Exactly solvable pieces for the spin-1/2 Heisenberg model on a bond-depleted honeycomb lattice, J = (1/3, 1, 2/3, 2/3)

Spins 1/2 sit on an infinite honeycomb lattice with 2/9 of its bonds removed. Its 2D cell has six sites (A1, A2, B1, B2, C1, C2), and A2(−1,0) is A2 shifted by (−1,0) cells. Each cell's seven bonds form four symmetry classes:
class 1, J₁ = 1/3: B1–C2, B2–C1 (making dimers)
class 2, J₂ = 1: A1–A2, A1–A2(−1,0) (making chains)
class 3, J₃ = 2/3: A1–C2, A2–C1(0,1) (making dimers)
class 4, J₄ = 2/3: B1–B2 (making dimers)
H = Σ J Sᵢ·Sⱼ counts each bond once, with ħ = 1. Bound the ground-state energy per site, e.

Decimal bounds are rounded outwards (lower ones down, upper ones up). Gaps and percentages come from the printed numbers.

Let cₖ be the mean of ⟨S·S⟩ over class k. The classes have 1/3, 1/3, 1/3 and 1/6 bonds per site, so e = (1/9)c₁ + (1/3)c₂ + (2/9)c₃ + (1/9)c₄. An operator inequality on a small piece, averaged over its symmetry copies, constrains c₁, c₂, c₃ and c₄ in any state. Minimizing e under such constraints gives a lower bound. A piece's sites are numbered as listed, and a sum of spins shares its letter with its quantum number.

Single bonds allow −3/4 ≤ c₁, c₂, c₃, c₄ ≤ 1/4, so e ≥ −7/12, with the optimum c = (−3/4, −3/4, −3/4, −3/4).

Stars.
(a) On the two-arm star {A1, A2, C2}, K = S₂+S₃ and T = S₁+K give S₁·K = (1/2)T(T+1) − (1/2)K(K+1) − 3/8, with minimum −1 at (K, T) = (1, 1/2) (next 0 at (0, 1/2), then 1/2 at (1, 3/2)). Its bonds 1–2 (class 2) and 1–3 (class 3) give c₂ + c₃ ≥ −1, which the last optimum's −3/2 violates.
(b) The two-arm star {B1, B2, C2} has the levels of (a). Its bonds 1–3 (class 1) and 1–2 (class 4) give c₁ + c₄ ≥ −1, which the last optimum's −3/2 violates.
(c) On the three-arm star {A1, A2, C2, A2(−1,0)}, K = S₂+S₃+S₄ and T = S₁+K give S₁·K = (1/2)T(T+1) − (1/2)K(K+1) − 3/8, with minimum −5/4 at (K, T) = (3/2, 1) (next −3/4 at (1/2, 0), then 1/4 at (1/2, 1)). Its bonds 1–2, 1–4 (class 2) and 1–3 (class 3) give 2c₂ + c₃ ≥ −5/4, which the last optimum's −9/4 violates.
By (a), (b) and (c), e = (1/9)(c₂ + c₃) + (1/9)(c₁ + c₄) + (1/9)(2c₂ + c₃) ≥ −1/9 − 1/9 − 5/36 = −13/36, now at c = (−1/4, −1/4, −3/4, −3/4).

Trial states give upper bounds.
Put A2, B2 and C2 down and A1, B1 and C1 up in every cell. Then 2 of 2, 2 of 2, 2 of 2 and 1 of 1 bonds are antiparallel, so c = (−1/4, −1/4, −1/4, −1/4) and e ≤ −7/36 < −0.1944.
On each antiparallel bond, with i up and j down, now apply exp(−2iθ SˣᵢSʸⱼ), and write s = sin θ, u = cos θ. These gates commute, and a partner of spin S shortens a site's mean spin by u^(2S). Summing 2S over a site's partners gives m = 3 (A1, A2) and 2 (B1, B2, C1, C2). With g = uᵐ⁻¹, a gated bond's ⟨S·S⟩ is multiplied by gᵢgⱼ + s(gᵢ + gⱼ):
  c₁ = −(1/4)u² − (1/2)su
  c₂ = −(1/4)u⁴ − (1/2)su²
  c₃ = −(1/4)u³ − (1/4)su − (1/4)su²
  c₄ = −(1/4)u² − (1/2)su
At s = 0.42, c ≈ (−0.39648, −0.34254, −0.36863, −0.39648) and e ≤ −0.2842.
Or isolate the bonds {A1, C2}, {A2, C1(0,1)} and {B1, B2}, repeated in every cell. Rotation-averaged ground states make all other bonds vanish. So e ≤ (−3 × 1/2)/6 = −1/4 = −0.25.

Each row keeps the pieces above it, except in the last column. Gaps run from the exact fractions above to the −0.2842 of the gated state, relative to its magnitude.
pieces added | inequalities kept for these pieces (the strongest for each left side) | e ≥ | gap | e ≥ from these and single bonds
single bonds | 8 | −0.5834 | 105% | −0.5834
stars | 5 | −0.3612 | 27% | −0.3612
Of the inequalities kept in all rows together, two aren't printed above, as no bound in the table needs them.

So −0.3612 ≤ e ≤ −0.2842. The gated state leaves slack 0.2888 in (a), 0.2070 in (b) and 0.1963 in (c). Multiplied by 1/9, 1/9 and 1/9, that is 42%, 30% and 28% of the gap of 0.0770. With e ≤ −0.2842, the inequalities above force c₂ ≤ −0.019.

Varying J₃ alone also uses:
  2c₂ ≥ −1, from equal weights on the two-arm star {A1, A2, A2(−1,0)}
The bound is then a broken line:
J₃ | optimal c | e ≥
0 to 1/2 | (−1/4, −1/2, −1/4, −3/4) | −5/18 − (1/12)J₃
1/2 to 2 | (−1/4, −1/4, −3/4, −3/4) | −7/36 − (1/4)J₃